From DQ towards DQG, one inequality at a time: bromomethane (CH₃Br), (6e, 6o)

The model geometry is C3v, with these bond lengths in Å: C–Br 1.93; each C–H 1.09. Angle: H1–C–H2 110°. H is the Coulomb Hamiltonian of 6 electrons in the 6 natural orbitals of a ¹A′ CASSCF/cc-pVDZ solution, with 19 inner orbitals (14 a′, 5 a″) kept full. This finite model is defined by its integrals in double precision, and its lower bounds say nothing about the continuum.

Orbitals (Cs labels; main atomic weights):
1 (a′): σ(C–H); H 1s 45%, C 2s 42%
2 (a′): σ(C–H1); C 2p 56%, H1 1s 28%
3 (a″): σ(C–H2, C–H3); C 2p 56%, H2/H3 1s 42%
4 (a′): σ*(C–H1); C 2p 37%, H1 1s 36%
5 (a″): σ*(C–H2, C–H3); H2/H3 1s 54%, C 2p 37%
6 (a′): σ*(C–H); H 1s 51%, C 2s 39%

The determinant Φ with occupations |222000⟩ lies at −2611.9998 hartree. E is H's lowest singlet eigenvalue, in millihartree (mEh) from there, and −E will be called the correlation energy. Starting from the DQ lower bound, how much does each short violated inequality of type G buy?

Energy bounds are rounded outwards (lower ones down, upper ones up). The gaps and percentages that follow come from the printed numbers.

⟨H⟩ is linear in the one- and two-electron density matrices (the moments), so its minimum under conditions that every state obeys is a lower bound, here certified in interval arithmetic. The minimizing moments are called the optimum. With annihilators a, occupations n = a†a and their total N, ⟨B†B⟩ ≥ 0 for any linear combination B of monomials aa (D), a†a† (Q) or a†a (G). The moments are spin-invariant, and obey the sum rules ⟨X(N − 6)⟩ = ⟨XS_z⟩ = 0 for X = 1 or a†a.

Full CI (95 ¹A′ functions) gives a state Ψ with the leading weights |222000⟩ 0.971, |112101⟩ 0.0049, |121011⟩ 0.0049, |202200⟩ 0.0043, |220020⟩ 0.0043, |211110⟩ 0.0035 and occupations 1.985, 1.979, 1.979, 0.020, 0.020, 0.019. Ψ proves E ≤ −57.02 and is numerically exact, so a lower bound's gap to that is its own slack. DQ gives E ≥ −211.9, a gap of 272% of the correlation energy, and DQG gives E ≥ −60.94 (6.9%, in 0.09 s). Each step below finds a few monomials that expose a violation in the last optimum, imposes the condition on all their combinations (a small block of its matrix), and minimizes again. Progress is given as a share of the way from DQ to DQG. Moments are uncertified, and those of the DQ optimum include the occupations 1.928, 1.928, 1.928, 0.072, 0.072, 0.072.

Step 1. The optimum violates G on orbitals 1 [σ(C–H)], 3 [σ(C–H2, C–H3)], 5 [σ*(C–H2, C–H3)] and 6 [σ*(C–H)]. Take B₁ = a†₅↑a₃↑, B₂ = a†₃↓a₅↓ and B₃ = a†₁↑a₆↑.
rounded mean of | Ψ | DQ
B₁†B₁ = n₃↑(1−n₅↑) = n₃↑ − n₃↑n₅↑ | 0.987 | 0.964
B₂†B₂ = (1−n₃↓)n₅↓ = n₅↓ − n₃↓n₅↓ | 0.008 | 0.036
B₃†B₃ = (1−n₁↑)n₆↑ = n₆↑ − n₁↑n₆↑ | 0.005 | 0.036
B₁†B₂ = a†₃↑a₅↑a†₃↓a₅↓ = a†₃↑a†₃↓a₅↓a₅↑ | −0.066 | −0.193
B₁†B₃ = a†₃↑a₅↑a†₁↑a₆↑ = −a†₁↑a†₃↑a₆↑a₅↑ | −0.013 | −0.186
B₂†B₃ = a†₅↓a₃↓a†₁↑a₆↑ = −a†₁↑a†₅↓a₆↑a₃↓ | 0.002 | 0.000
For B = B₁ + 2B₂ + 2B₃, the last column gives ⟨B†B⟩ = 0.964 + 4×0.036 + 4×0.036 − 4×0.193 − 4×0.186 + 8×0.000 = −0.264, against 0.739 in Ψ. Then E ≥ −197.0, up by 14.9, and 9.9% of the way.

Step 2. The optimum violates G on orbitals 1 [σ(C–H)], 2 [σ(C–H1)], 3 [σ(C–H2, C–H3)], 4 [σ*(C–H1)], 5 [σ*(C–H2, C–H3)] and 6 [σ*(C–H)]. Take B₁ = a†₅↓a₃↓, B₂ = a†₂↑a₄↑ and B₃ = a†₁↑a₆↑.
rounded mean of | Ψ | after step 1
B₁†B₁ = n₃↓(1−n₅↓) = n₃↓ − n₃↓n₅↓ | 0.987 | 0.968
B₂†B₂ = (1−n₂↑)n₄↑ = n₄↑ − n₂↑n₄↑ | 0.008 | 0.032
B₃†B₃ = (1−n₁↑)n₆↑ = n₆↑ − n₁↑n₆↑ | 0.005 | 0.032
B₁†B₂ = a†₃↓a₅↓a†₂↑a₄↑ = a†₂↑a†₃↓a₅↓a₄↑ | 0.034 | 0.197
B₁†B₃ = a†₃↓a₅↓a†₁↑a₆↑ = −a†₁↑a†₃↓a₆↑a₅↓ | −0.040 | −0.187
B₂†B₃ = a†₄↑a₂↑a†₁↑a₆↑ = −a†₁↑a†₄↑a₆↑a₂↑ | −0.006 | 0.000
For B = B₁ − 2B₂ + 2B₃, the last column gives ⟨B†B⟩ = 0.968 + 4×0.032 + 4×0.032 − 4×0.197 − 4×0.187 − 8×0.000 = −0.312, against 0.791 in Ψ. Then E ≥ −176.7, up by 20.3, and 23% of the way.

Step 3. The optimum violates G on orbitals 1 [σ(C–H)], 2 [σ(C–H1)], 4 [σ*(C–H1)] and 6 [σ*(C–H)]. Take B₁ = a†₆↑a₁↑, B₂ = a†₄↓a₂↓ and B₃ = a†₂↑a₄↑.
rounded mean of | Ψ | after step 2
B₁†B₁ = n₁↑(1−n₆↑) = n₁↑ − n₁↑n₆↑ | 0.988 | 0.969
B₂†B₂ = n₂↓(1−n₄↓) = n₂↓ − n₂↓n₄↓ | 0.987 | 0.968
B₃†B₃ = (1−n₂↑)n₄↑ = n₄↑ − n₂↑n₄↑ | 0.008 | 0.032
B₁†B₂ = a†₁↑a₆↑a†₄↓a₂↓ = −a†₁↑a†₄↓a₆↑a₂↓ | −0.002 | 0.000
B₁†B₃ = a†₁↑a₆↑a†₂↑a₄↑ = −a†₁↑a†₂↑a₆↑a₄↑ | 0.013 | 0.173
B₂†B₃ = a†₂↓a₄↓a†₂↑a₄↑ = a†₂↑a†₂↓a₄↓a₄↑ | −0.066 | −0.189
For B = B₁ − B₂ − 4B₃, the last column gives ⟨B†B⟩ = 0.969 + 0.968 + 16×0.032 − 2×0.000 − 8×0.173 − 8×0.189 = −0.447, against 1.475 in Ψ. Then E ≥ −169.1, up by 7.6, and 28% of the way.

Step 4. The optimum violates G on orbitals 2 [σ(C–H1)], 3 [σ(C–H2, C–H3)], 4 [σ*(C–H1)] and 5 [σ*(C–H2, C–H3)]. Take B₁ = a†₄↑a₂↑, B₂ = a†₄↓a₂↓ and B₃ = a†₃↑a₅↑.
rounded mean of | Ψ | after step 3
B₁†B₁ = n₂↑(1−n₄↑) = n₂↑ − n₂↑n₄↑ | 0.987 | 0.967
B₂†B₂ = n₂↓(1−n₄↓) = n₂↓ − n₂↓n₄↓ | 0.987 | 0.967
B₃†B₃ = (1−n₃↑)n₅↑ = n₅↑ − n₃↑n₅↑ | 0.008 | 0.025
B₁†B₂ = a†₂↑a₄↑a†₄↓a₂↓ = −a†₂↑a†₄↓a₄↑a₂↓ | 0.002 | 0.000
B₁†B₃ = a†₂↑a₄↑a†₃↑a₅↑ = a†₂↑a†₃↑a₅↑a₄↑ | 0.015 | 0.154
B₂†B₃ = a†₂↓a₄↓a†₃↑a₅↑ = a†₂↓a†₃↑a₅↑a₄↓ | 0.034 | 0.154
For B = B₁ + B₂ − 5B₃, the last column gives ⟨B†B⟩ = 0.967 + 0.967 + 25×0.025 + 2×0.000 − 10×0.154 − 10×0.154 = −0.521, against 1.688 in Ψ. Then E ≥ −161.8, up by 7.3, and 33% of the way.

Step 5. The optimum violates G on orbitals 1 [σ(C–H)], 2 [σ(C–H1)], 3 [σ(C–H2, C–H3)], 4 [σ*(C–H1)], 5 [σ*(C–H2, C–H3)] and 6 [σ*(C–H)]. Take B₁ = a†₆↓a₁↓, B₂ = a†₂↑a₄↑ and B₃ = a†₃↓a₅↓.
rounded mean of | Ψ | after step 4
B₁†B₁ = n₁↓(1−n₆↓) = n₁↓ − n₁↓n₆↓ | 0.988 | 0.972
B₂†B₂ = (1−n₂↑)n₄↑ = n₄↑ − n₂↑n₄↑ | 0.008 | 0.028
B₃†B₃ = (1−n₃↓)n₅↓ = n₅↓ − n₃↓n₅↓ | 0.008 | 0.028
B₁†B₂ = a†₁↓a₆↓a†₂↑a₄↑ = −a†₁↓a†₂↑a₆↓a₄↑ | 0.040 | 0.163
B₁†B₃ = a†₁↓a₆↓a†₃↓a₅↓ = −a†₁↓a†₃↓a₆↓a₅↓ | −0.013 | −0.120
B₂†B₃ = a†₄↑a₂↑a†₃↓a₅↓ = −a†₃↓a†₄↑a₅↓a₂↑ | −0.003 | 0.021
For B = B₁ − 3B₂ + 3B₃, the last column gives ⟨B†B⟩ = 0.972 + 9×0.028 + 9×0.028 − 6×0.163 − 6×0.120 − 18×0.021 = −0.600, against 0.868 in Ψ. Then E ≥ −154.4, up by 7.4, and 38% of the way.

Step 6. The optimum violates G on orbitals 4 [σ*(C–H1)] and 5 [σ*(C–H2, C–H3)]. Take B₁ = a†₅↑a₄↓ and B₂ = a†₄↑a₅↓.
rounded mean of | Ψ | after step 5
B₁†B₁ = n₄↓(1−n₅↑) = n₄↓ − n₄↓n₅↑ | 0.008 | 0.003
B₂†B₂ = (1−n₄↑)n₅↓ = n₅↓ − n₄↑n₅↓ | 0.008 | 0.003
B₁†B₂ = a†₄↓a₅↑a†₄↑a₅↓ = −a†₄↑a†₄↓a₅↓a₅↑ | −0.002 | −0.013
In the last column the cross term's size exceeds the Cauchy–Schwarz limit √(0.003×0.003) = 0.003. For B = B₁ + B₂, ⟨B†B⟩ = 0.003 + 0.003 − 2×0.013 = −0.020, against 0.012 in Ψ. Then E ≥ −154.0, up by 0.4, and 38% of the way.

Step 7. The optimum violates G on orbitals 4 [σ*(C–H1)] and 6 [σ*(C–H)]. Take B₁ = a†₆↑a₄↓ and B₂ = a†₄↑a₆↓.
rounded mean of | Ψ | after step 6
B₁†B₁ = n₄↓(1−n₆↑) = n₄↓ − n₄↓n₆↑ | 0.007 | 0.002
B₂†B₂ = (1−n₄↑)n₆↓ = n₆↓ − n₄↑n₆↓ | 0.006 | 0.002
B₁†B₂ = a†₄↓a₆↑a†₄↑a₆↓ = −a†₄↑a†₄↓a₆↓a₆↑ | −0.003 | −0.010
In the last column the cross term's size exceeds the Cauchy–Schwarz limit √(0.002×0.002) = 0.002. For B = B₁ + B₂, ⟨B†B⟩ = 0.002 + 0.002 − 2×0.010 = −0.016, against 0.007 in Ψ. Then E ≥ −153.7, up by 0.3, and 39% of the way.

Step 8. The optimum violates G on orbitals 1 [σ(C–H)], 3 [σ(C–H2, C–H3)], 5 [σ*(C–H2, C–H3)] and 6 [σ*(C–H)]. Take B₁ = a†₆↓a₁↓, B₂ = a†₅↓a₃↓ and B₃ = a†₁↑a₆↑.
rounded mean of | Ψ | after step 7
B₁†B₁ = n₁↓(1−n₆↓) = n₁↓ − n₁↓n₆↓ | 0.988 | 0.974
B₂†B₂ = n₃↓(1−n₅↓) = n₃↓ − n₃↓n₅↓ | 0.987 | 0.974
B₃†B₃ = (1−n₁↑)n₆↑ = n₆↑ − n₁↑n₆↑ | 0.005 | 0.025
B₁†B₂ = a†₁↓a₆↓a†₅↓a₃↓ = −a†₁↓a†₅↓a₆↓a₃↓ | 0.006 | 0.006
B₁†B₃ = a†₁↓a₆↓a†₁↑a₆↑ = a†₁↑a†₁↓a₆↓a₆↑ | −0.041 | −0.137
B₂†B₃ = a†₃↓a₅↓a†₁↑a₆↑ = −a†₁↑a†₃↓a₆↑a₅↓ | −0.040 | −0.135
For B = B₁ + B₂ + 6B₃, the last column gives ⟨B†B⟩ = 0.974 + 0.974 + 36×0.025 + 2×0.006 − 12×0.137 − 12×0.135 = −0.404, against 1.195 in Ψ. Then E ≥ −151.6, up by 2.1, and 40% of the way.

Step 9. The optimum violates G on orbitals 1 [σ(C–H)], 2 [σ(C–H1)], 4 [σ*(C–H1)] and 6 [σ*(C–H)]. Take B₁ = a†₆↑a₂↓ and B₂ = a†₁↑a₄↓.
rounded mean of | Ψ | after step 8
B₁†B₁ = n₂↓(1−n₆↑) = n₂↓ − n₂↓n₆↑ | 0.983 | 0.957
B₂†B₂ = (1−n₁↑)n₄↓ = n₄↓ − n₁↑n₄↓ | 0.002 | 0.008
B₁†B₂ = a†₂↓a₆↑a†₁↑a₄↓ = a†₁↑a†₂↓a₆↑a₄↓ | −0.040 | −0.135
In the last column the cross term's size exceeds the Cauchy–Schwarz limit √(0.957×0.008) = 0.087. For B = B₁ + 5B₂, ⟨B†B⟩ = 0.957 + 25×0.008 − 10×0.135 = −0.193, against 0.633 in Ψ. Then E ≥ −150.9, up by 0.7, and 40% of the way.

Step 10. The optimum violates G on orbitals 5 [σ*(C–H2, C–H3)] and 6 [σ*(C–H)]. Take B₁ = a†₆↑a₅↓ and B₂ = a†₅↑a₆↓.
rounded mean of | Ψ | after step 9
B₁†B₁ = n₅↓(1−n₆↑) = n₅↓ − n₅↓n₆↑ | 0.007 | 0.002
B₂†B₂ = (1−n₅↑)n₆↓ = n₆↓ − n₅↑n₆↓ | 0.006 | 0.000
B₁†B₂ = a†₅↓a₆↑a†₅↑a₆↓ = −a†₅↑a†₅↓a₆↓a₆↑ | −0.003 | −0.011
In the last column B₂ has a mean square of about zero, which by Cauchy–Schwarz leaves no room for such a cross term. For B = B₁ + B₂, ⟨B†B⟩ = 0.002 + 0.000 − 2×0.011 = −0.020, against 0.007 in Ψ. Then E ≥ −150.5, up by 0.4, and 41% of the way.

Some later steps, taken in the same way:
step | type | the block's lowest eigenvalue | E ≥ | of the way | gap over −E
15 | G | −0.0052 | −144.0 | 45% | 153%
20 | G | −0.0052 | −142.1 | 46% | 149%
30 | G | −0.0033 | −140.3 | 47% | 146%
40 | G | −0.0014 | −139.7 | 48% | 145%

At step 10, withdrawing the block of step 1, 2, 3, 4, 5, 6, 7, 8, 9 or 10 would cost 6.4, 1.5, 13.2, 11.2, 5.8, 0.3, 0.8, 3.0, 0.7 or 0.4 mEh. After step 40, the whole matrix still has an eigenvalue of −0.23 in G.